Order of two Bloch levels at k = (1/2, 1/2, 0) in a base-centred orthorhombic lattice with space group Cmcm

A particle in the infinite continuum has H = −∇² + V, with

V = 0.5 C₁ + 0.3 C₂
C₁ = cos x cos y
C₂ = sin 2y sin z

The coordinates are the phases bᵢ·r of the conventional cell's reciprocal basis, so ∇² = ∂x² + 1.5∂y² + 0.5∂z², with energies in units of ħ²b₁²/2m. Reciprocal vectors G = (h, j, l) have integer entries with h + j even, and |G|² = h² + 1.5j² + 0.5l².

At Bloch vector k = (1/2, 1/2, 0), sector A is even under (x, y, z) → (x, y, −z + π), and odd under (−x, −y, −z). Sector B is even under (−x, −y, z + π) and (x, y, −z + π). Bound their lowest levels, E_A and E_B, and Δ = E_B − E_A.

Bounds and percentage ranges are rounded outwards (lower limits down, upper ones up). Percentages, and bounds on Δ for this V, come from the printed numbers.

Term by term V ≥ −(0.5×1 + 0.3×1) = −0.8, and subdividing the cell proves V ≥ v = −0.694.

Sector A has symmetrized waves of kinetic energy 0.625, 1.125, 2.625, …, of which ten are needed.

function | kinetic energy t | mean square
f₁ = sin(x/2 + y/2) | 0.625 | 1/2
f₂ = sin(3x/2 − y/2) | 2.625 | 1/2
f₃ = sin(x/2 − 3y/2) | 3.625 | 1/2
f₄ = cos(x/2 − 3y/2) sin z | 4.125 | 1/4
f₅ = sin(3x/2 + 3y/2) | 5.625 | 1/2
f₆ = cos(3x/2 + 3y/2) sin z | 6.125 | 1/4
f₇ = sin(5x/2 + y/2) | 6.625 | 1/2
f₈ = sin(5x/2 − 3y/2) | 9.625 | 1/2
f₉ = cos(x/2 + 5y/2) sin z | 10.125 | 1/4
f₁₀ = cos(3x/2 − 5y/2) sin z | 12.125 | 1/4

C₁f₁ = −(1/4) f₁ + (1/4) f₂ − (1/4) f₃ + (1/4) f₅
C₂f₁ = (1/2) f₄ − (1/2) f₉
Vf₁ = −0.125 f₁ + 0.125 f₂ − 0.125 f₃ + 0.15 f₄ + 0.125 f₅ − 0.15 f₉
C₁f₂ = (1/4) f₁ + (1/4) f₃ + (1/4) f₇ + (1/4) f₈
C₂f₂ = −(1/2) f₆ + (1/2) f₁₀
Vf₂ = 0.125 f₁ + 0.125 f₃ − 0.15 f₆ + 0.125 f₇ + 0.125 f₈ + 0.15 f₁₀

So f₁ has energy θ = 0.625 − 0.125 = 0.5, and squared couplings (after normalization) w₂ = 0.125² = 0.015625, w₃ = 0.125² = 0.015625, w₄ = 0.15²/2 = 0.01125, w₅ = 0.125² = 0.015625 and w₉ = 0.15²/2 = 0.01125. Orthogonal to f₁ and f₂, H ≥ t + v ≥ 1.125 − 0.694 = 0.431. So E = 0.4309 is a lower bound if the Schur complement of H − E on f₁ and f₂ is nonnegative. Each other function lowers that by at most the product of its couplings over t + v − E, which leaves 1/2 × [[a, b], [b, c]], with
a = 0.0691 − 0.015625/2.5001 − 0.01125/3.0001 − 0.015625/4.5001 − 0.01125/9.0001 ≥ 0.05437
c = 2.1941 − 0.015625/2.5001 − 0.01125/5.0001 − 0.015625/5.5001 − 0.015625/8.5001 − 0.01125/11.0001 ≥ 2.17989
|b| = |0.125 + 0.015625/2.5001| ≤ 0.13125
As a > 0 and ac ≥ b², E_A ≥ 0.4309. From above, f₁ + u f₂ has energy (0.5 + 0.25 u + 2.625 u²)/(1 + u²), and u = −0.059 gives E_A ≤ 0.4927.

Sector B starts at t = 0.625, 1.125, 2.625, …, of which ten are needed.

function | t | mean square
g₁ = cos(x/2 + y/2) | 0.625 | 1/2
g₂ = cos(3x/2 − y/2) | 2.625 | 1/2
g₃ = cos(x/2 − 3y/2) | 3.625 | 1/2
g₄ = sin(x/2 − 3y/2) sin z | 4.125 | 1/4
g₅ = cos(3x/2 + 3y/2) | 5.625 | 1/2
g₆ = sin(3x/2 + 3y/2) sin z | 6.125 | 1/4
g₇ = cos(5x/2 + y/2) | 6.625 | 1/2
g₈ = cos(5x/2 − 3y/2) | 9.625 | 1/2
g₉ = sin(x/2 + 5y/2) sin z | 10.125 | 1/4
g₁₀ = sin(3x/2 − 5y/2) sin z | 12.125 | 1/4

C₁g₁ = (1/4) g₁ + (1/4) g₂ + (1/4) g₃ + (1/4) g₅
C₂g₁ = −(1/2) g₄ + (1/2) g₉
Vg₁ = 0.125 g₁ + 0.125 g₂ + 0.125 g₃ − 0.15 g₄ + 0.125 g₅ + 0.15 g₉
C₁g₂ = (1/4) g₁ + (1/4) g₃ + (1/4) g₇ + (1/4) g₈
C₂g₂ = (1/2) g₆ − (1/2) g₁₀
Vg₂ = 0.125 g₁ + 0.125 g₃ + 0.15 g₆ + 0.125 g₇ + 0.125 g₈ − 0.15 g₁₀

Here θ = 0.625 + 0.125 = 0.75, and w₂ = 0.125² = 0.015625, w₃ = 0.125² = 0.015625, w₄ = 0.15²/2 = 0.01125, w₅ = 0.125² = 0.015625 and w₉ = 0.15²/2 = 0.01125. Keeping g₁ and g₂, with E = 0.43 below 1.125 − 0.694:
a = 0.32 − 0.015625/2.501 − 0.01125/3.001 − 0.015625/4.501 − 0.01125/9.001 ≥ 0.3052
c = 2.195 − 0.015625/2.501 − 0.01125/5.001 − 0.015625/5.501 − 0.015625/8.501 − 0.01125/11.001 ≥ 2.1808
|b| = |0.125 − 0.015625/2.501| ≤ 0.1188
As a > 0 and ac ≥ b², E_B ≥ 0.43. From above, g₁ + u g₂ has energy (0.75 + 0.25 u + 2.625 u²)/(1 + u²), and u = −0.066 gives E_B ≤ 0.742.

So far −0.0627 ≤ Δ ≤ 0.3111, which leaves the order open. Now let P project on a sector's n functions of least kinetic energy, listed above or not. Ritz's upper bound ignores the rest. Schur's lower bound keeps the couplings to them, but lowers V to −0.694 among them. Aronszajn's lowers W = V + 0.694 ≥ 0 to WP(PWP)⁻¹PW, and also bounds the second level, which Temple's inequality needs.

sector | n | Ritz (upper) | Schur | Aronszajn | Temple | (upper − best lower)/splitting | time
A | 1 | 0.500 | 0.430 | 0.430 | no bound | 28% | 4 ms
A | 4 | 0.493 | 0.476 | 0.477 | 0.416 | 6.4% | 5 ms
A | 9 | 0.4840 | 0.4790 | 0.4791 | 0.4463 | 2.0% | 5 ms
A | 21 | 0.4809 | 0.4795 | 0.4795 | 0.4645 | 0.56% | 7 ms
A | 47 | 0.4796104 | 0.4796066 | 0.4796066 | 0.4795178 | 0.0015% | 10 ms
B | 1 | 0.75 | 0.43 | 0.43 | no bound | 128% | 4 ms
B | 4 | 0.742 | 0.725 | 0.726 | 0.517 | 6.4% | 5 ms
B | 9 | 0.7335 | 0.7284 | 0.7285 | 0.6249 | 2.0% | 5 ms
B | 21 | 0.7302 | 0.7289 | 0.7289 | 0.6873 | 0.52% | 7 ms
B | 47 | 0.7290534 | 0.7290494 | 0.7290495 | 0.7287693 | 0.0016% | 10 ms

Hence 0.2494391 ≤ Δ ≤ 0.2494468, and A is lower. Among all the levels at this k (uncertified), E_A is band 1 and E_B is band 2.

First-order perturbation theory gives Δ = 0.25. Second order gives 0.5 − 0.015625/2 − 0.015625/3 − 0.01125/3.5 − 0.015625/5 − 0.01125/9.5 ≈ 0.4794557 for A, which is provably too low, by 0.060% to 0.063% of |Δ|. For B it gives 0.75 − 0.015625/2 − 0.015625/3 − 0.01125/3.5 − 0.015625/5 − 0.01125/9.5 ≈ 0.7294557, which is provably too high, by about 0.16% of |Δ|.

By Hellmann–Feynman, ⟨C⟩ is a level's slope in that term's amplitude. The means in the converged states are uncertified, and the last column is proved.

term | mean in f₁ | in state A | in g₁ | in state B | Δ without the term
C₁ | −1/4 | −0.31 | 1/4 | 0.18 | [−0.000001, 0.000001]
C₂ | 0 | −0.03 | 0 | −0.03 | [0.249, 0.250]